The fourth light-hole miniband of a GaAs/AlGaAs superlattice with six layers in 23.5 nm

At zero in-plane momentum, a light hole's envelope u(z) has H = −(d/dz) p (d/dz) + V, with p = (38.1/m) meV nm² for a relative mass m. These model layers repeat without end:

layer | material | d (nm) | V (meV) | m
1 | Al0.3Ga0.7As | 2.5 | 150 | 0.12
2 | GaAs | 5 | 0 | 0.09
3 | Al0.3Ga0.7As | 3.5 | 150 | 0.12
4 | GaAs | 4 | 0 | 0.09
5 | Al0.3Ga0.7As | 2.5 | 150 | 0.12
6 | GaAs | 6 | 0 | 0.09

Enclose miniband 4 for all Bloch vectors, in meV.

All bounds are rounded outwards (lower ones down, upper ones up). Widths, gaps and percentages come from the printed bounds.

A free (Neumann) cut lets u jump, so it can only lower the levels. A hard (Dirichlet) one forces u = 0, and can only raise them. Neither leaves any dependence on the Bloch vector. Cutting all six interfaces leaves boxes with levels V + p(jπ/d)², from j = 0 if free and j = 1 if hard. Here p ≈ 317.5, 423.3, 317.5, 423.3, 317.5, 423.3 and pπ²/d² ≈ 501.4, 167.1, 255.8, 261.1, 501.4, 116.1. Rounded outwards, the free levels start 0, 0, 0, 116, 150 and the hard ones 117, 168, 262, 406, 465.

Cutting through the middles of layers 1, 3 and 5 leaves three wells.

between layers | lowest free levels ≥ | lowest hard levels ≤
1 and 3 | 40.8, 157.6 | 66.4, 269.1
3 and 5 | 50.2, 189.8 | 87.2, 353.2
5 and 1 | 31.7, 130.9, 299.8 | 55.7, 226.1, 515.5

Sorted, these put miniband 4 in [130.9, 226.1] and miniband 5 above 157.6, which doesn't separate them.

Each level is certified by a count. A layer's solution with end values u and w gives ⟨H − E⟩ = a(u² + w²) − 2buw, where q = √(|E − V|/p), a = pq cot qd and b = pq/sin qd (hyperbolic if E < V). Adding these forms gives an exact Schur complement, a cyclic matrix in which neighbouring interfaces couple by −b (the last by +b if u is antiperiodic). So the levels below E number Σ ⌊qd/π⌋, over layers with E > V, plus that matrix's negative pivots (Wittrick–Williams).

By Floquet theory the bottom of miniband 4 is the fourth antiperiodic level. At E = 150.9, with p and q unrounded in the later columns:

layer | E − V | q | qd | a | b
1 | 0.9 | 0.0532 | 0.133 | 126.249 | 127.376
2 | 150.9 | 0.5970 | 2.985 | −1602.904 | 1622.709
3 | 0.9 | 0.0532 | 0.186 | 89.662 | 91.241
4 | 150.9 | 0.5970 | 2.388 | −269.445 | 369.434
5 | 0.9 | 0.0532 | 0.133 | 126.249 | 127.376
6 | 150.9 | 0.5970 | 3.582 | 535.968 | −592.573

From the interface before layer 1, the diagonal is 662.217, −1476.655, −1513.242, −179.783, −143.196, 662.217 and the corner entry −592.573. These rounded entries have pivots 662, −1501, 241, −214, 494, 0.25, of the same signs as the exact ones, so the count is 1 + 2 = 3 and the bottom is above 150.9.

The top of miniband 4 is the fourth periodic level. At E = 162.5:

layer | E − V | q | qd | a | b
1 | 12.5 | 0.1984 | 0.496 | 116.41 | 132.36
2 | 162.5 | 0.6196 | 3.098 | −5987.37 | 5993.11
3 | 12.5 | 0.1984 | 0.694 | 75.64 | 98.44
4 | 162.5 | 0.6196 | 2.478 | −335.63 | 425.95
5 | 12.5 | 0.1984 | 0.496 | 116.41 | 132.36
6 | 162.5 | 0.6196 | 3.717 | 404.03 | −481.70

From the interface before layer 1, the diagonal is 520.44, −5870.96, −5911.73, −259.99, −219.22, 520.44 and the corner entry 481.70. These rounded entries have pivots 520, −5905, 171, −317, 354, −0.72, of the same signs as the exact ones, so the count is 1 + 3 = 4 and the top is below 162.5.

Bisecting on the same count gives the levels for each choice of cut:

cut at | bottom ≥ | top ≤ | excess over the last row's width | time
every interface | 116 | 406 | 2422% | –
every barrier | 130.9 | 226.1 | 728% | 0.5 s
middle of layer 1 only | 146.5 | 181.7 | 206% | 78 ms on average
middle of layer 2 only | 72 | 183 | 865% | –
middle of layer 3 only | 150.34 | 162.56 | 6.3% | –
middle of layer 4 only | 72 | 189 | 917% | –
middle of layer 5 only | 142.8 | 171.8 | 152% | –
middle of layer 6 only | 73.6 | 164.7 | 692% | –
no cut | 150.92 | 162.42 | – | 82 ms

The free cut in layer 5 loses about 8.1 at the bottom. Adding γu² just after it and subtracting γu² just before it changes nothing in the uncut crystal, but makes the bound 148.59 at γ = 52, 150.91 at γ = 100 and 128.69 at γ = 210 meV nm. These γ are chosen from the uncut crystal's edge state, as about half, once and twice its p(du/dz)/u ≈ 103 there.

With no cut, the bottom is also at most 150.93 and the top at least 162.41, so the width lies in [11.48, 11.50]. Miniband 3 ends in [72.63, 72.64], so the gap below lies in [78.28, 78.30]. Miniband 5 starts in [190.73, 190.74], so the gap above lies in [28.31, 28.33].